Casimir inequalities for the spin-½ Heisenberg chain

Each site n ∈ ℤ has a spin Sₙ of length ½ (ħ = 1), and

H = Σₙ Sₙ·Sₙ₊₁.

Bound the ground-state energy per site, e, in exact rationals by adding angular momenta.

Bounds and percentage ranges are rounded outwards (lower ends down, upper ends up). The gap and percentages come from the printed bounds.

Averaged over n, let x = ⟨Sₙ·Sₙ₊₁⟩, so that e = x. A block here is two groups of spins, with one coupling inside each and one between them. The pairs in a group of total length A add up to [A(A + 1) − Σs(s + 1)]/2, and groups of lengths A ≥ B have a scalar product in [−B(A + 1), AB]. A block's lowest level is a linear inequality on the means, and a linear program combines these.

Single bonds give x ≥ −3/4, so e ≥ −3/4 = −0.75.

Blocks of three spins:
- S₂·(S₁ + S₃) ≥ −½×(1 + 1), so x ≥ −1/2 (the last optimum had −3/4).
Then e = x ≥ −1/2 = −0.5. An optimal point is x = −1/2. Such blocks of four, five or six gain nothing in x alone.

All two-group blocks of up to six among seven consecutive spins, with 6 unknowns, stay at −1/2.

From above, take products of blocks in which two groups at full length are coupled to their least total spin. The projection theorem gives the moments, and a bond between blocks has their product. Periods of 1, 2, 3, 4 and 6 sites were searched.
- Single spins, repeated every two sites: point S₁ up and S₂ down. Then x = −1/4, so e ≤ −1/4 = −0.25.
- Pairs, repeated every two sites: couple S₁ with S₂ to a singlet, so that ⟨S₁·S₂⟩ = −3/4. Then x = (−3/4 + 0)/2 = −3/8, so e ≤ −3/8 = −0.375.
- Up to five spins: nothing lower was found.

Numerically, weighted clusters of 13 spins certify e ≥ −0.4474 (0.5 s), and a matrix-product state of bond dimension 32 certifies e ≤ −0.4431 (0.6 s). The gap between the rational bounds −1/2 and −3/8 is 0.125, about 28% of |e| ≈ 0.4431. By the numerical bounds, the rational lower bound's own error is 42 to 46% of that gap.

The matrix-product state has x = −0.443 (uncertified).